Closed-form bounds for a benzenoid C₃₃H₁₉ radical of eight rings in the Hubbard model

The molecule is C₃₃H₁₉, with the SMILES [CH]1c2ccc3c(ccc4c5ccccc5ccc34)c2-c2cccc3cc4ccccc4c1c23. Its 33 carbons, numbered in that order, have one π orbital each, and the 40 bonds are 1–2–…–18, 19–20–…–33, 1–32, 2–19, 5–18, 6–19, 9–18, 10–15, 20–33, 24–33 and 26–31. The Hamiltonian is H = −t Σ hᵢⱼ + U Σ nᵢ↑nᵢ↓, where hᵢⱼ = Σσ (c†ᵢσ cⱼσ + h.c.) hops along a bond. Here t = 1 and U = 6, so energies are in units of t.

We bracket E₀, the lowest energy of this finite lattice model with 33 π electrons, from the bond graph and its spectrum. Working figures are rounded, while bounds come from interval arithmetic.

Bounds are rounded outwards (lower ones down, upper ones up), and working figures to the nearest. Gaps and percentages come from the printed bounds.

The graph is bipartite, with the 17 atoms 1, 3, 5, 7, 9, 11, 13, 15, 17, 19, 21, 23, 25, 27, 29, 31 and 33 on one sublattice and 16 on the other, so by Lieb's theorem the ground state has spin 1/2. Its adjacency matrix A has one zero eigenvalue, and the others are ±x, where y = x² solves y¹⁶ − 40y¹⁵ + 719y¹⁴ − … + 7034 = 0. So x = 2.61183, 2.46368, 2.23171, 2.01833, 1.84387, 1.59047, 1.53430, 1.46337, 1.30558, 1.25533, 1.08740, 1, 0.90543, 0.80455, 0.66170 and 0.51157. Dropping the repulsion gives E₀ ≥ −2Σx ≥ −46.579.

Langer and Mattis's bound splits H − 49.5 by spin, into two copies of Tσ + 1.5Σsᵢ(nᵢσ − ½), where Tσ is one spin's hopping and sᵢ = 2nᵢ,−σ − 1 = ±1 is conserved. With s the diagonal matrix of those signs, each is at least −½tr√(A² + 2.25 − 1.5(As + sA)). Changing sign on one sublattice reverses only the last term, so by concavity it can be dropped:
E₀ ≥ 49.5 − tr√(A² + 2.25) ≈ 49.5 − 2(3.0119 + 2.8844 + 2.6890 + 2.5147 + 2.3769 + 2.1862 + 2.1457 + 2.0956 + 1.9886 + 1.9560 + 1.8527 + 1.8028 + 1.7521 + 1.7021 + 1.6395 + 1.5848) − 1.5 = −20.3660, and the certified bound is E₀ ≥ −20.366.

Counting closed walks avoids the eigenvalues. From tr A² = 80, Jensen's inequality gives E₀ ≥ 49.5 − 33√(80/33 + 2.25) ≥ −21.846. The graph has 40 bonds, 61 two-bond paths, 95 three-bond paths, 14 three-armed stars and eight 6-cycles, so tr A⁴ = 2×40 + 4×61 = 324 and tr A⁶ = 2×40 + 12×61 + 6×95 + 12×14 + 12×8 = 1646. The Gauss rule with these moments of y = x² has nodes at the roots of 2146y² − 14199y + 13352, 1.1351 and 5.4814, with weights 23.2119 and 9.7881. It can only overestimate √(y + 2.25), whose fourth derivative is negative, so E₀ ≥ −20.423, which recovers 96% of the 1.480 that Jensen lost.

For upper bounds, let the two spins fill the negative levels of −A with opposite staggered potentials ±Δ. At Δ = 2.6, with ω = √(x² + Δ²), each eigenvalue ±x contributes −x²/ω to the hopping energy and Δ/ω to the total staggered moment.

x | eigenvalues | ω | x²/ω | Δ/ω
2.61183 | 2 | 3.68533 | 1.85103 | 0.70550
2.46368 | 2 | 3.58186 | 1.69457 | 0.72588
2.23171 | 2 | 3.42645 | 1.45355 | 0.75880
2.01833 | 2 | 3.29145 | 1.23765 | 0.78993
1.84387 | 2 | 3.18745 | 1.06664 | 0.81570
1.59047 | 2 | 3.04788 | 0.82995 | 0.85305
1.53430 | 2 | 3.01895 | 0.77977 | 0.86123
1.46337 | 2 | 2.98353 | 0.71776 | 0.87145
1.30558 | 2 | 2.90939 | 0.58588 | 0.89366
1.25533 | 2 | 2.88719 | 0.54581 | 0.90053
1.08740 | 2 | 2.81823 | 0.41957 | 0.92256
1.00000 | 2 | 2.78568 | 0.35898 | 0.93334
0.90543 | 2 | 2.75314 | 0.29777 | 0.94438
0.80455 | 2 | 2.72164 | 0.23783 | 0.95531
0.66170 | 2 | 2.68288 | 0.16320 | 0.96911
0.51157 | 2 | 2.64985 | 0.09876 | 0.98119
0.00000 | 1 | 2.60000 | 0.00000 | 1.00000

The hopping energy is −24.67744, and the moment per atom is m = 0.871613. Each atom's double occupancy is (1 − mᵢ²)/4, and uneven moments only lower the total, so this spin-density wave's repulsion is at most 49.5(1 − m²) ≈ 11.89439, and E₀ ≤ −12.783. A self-consistent unrestricted determinant reaches −12.807, with |n↑ − n↓| = 0.89 (1, 3, 4, 7, 8, 11, 12, 13, 14, 16, 17, 21, 22, 23, 25, 27, 28, 29, 30), 0.85 (19, 33) and 0.84 (2, 5, 6, 9, 10, 15, 18, 20, 24, 26, 31, 32) on the atoms in brackets.

A product of singlets puts the six-electron ground state on the hexagons {1, 2, 19, 20, 32, 33}, {5, 6, 7, 8, 9, 18}, {10, 11, 12, 13, 14, 15} and {26, 27, 28, 29, 30, 31} (at most −2.6485 each) and the two-electron one on 3–4, 16–17, 22–23 and 24–25 (3 − √13 = −0.6056 each), and leaves one electron on atom 21. The other 12 bonds average to zero, so E₀ ≤ −13.016.

With the product of singlets, −20.366 ≤ E₀ ≤ −13.016, a gap of 56% of that state's binding energy from separate atoms. The ground state is also a trial state at any other U′, with energy E₀ + (U′ − 6)D, where D = Σ⟨nᵢ↑nᵢ↓⟩. Langer and Mattis's bound is −33.736 at U′ = 2 and −7.889 at U′ = 19.5, so (−7.889 + 13.016)/13.5 ≤ D ≤ (−13.016 + 33.736)/4. The mean double occupancy D/33 therefore lies between 0.011 and 0.157.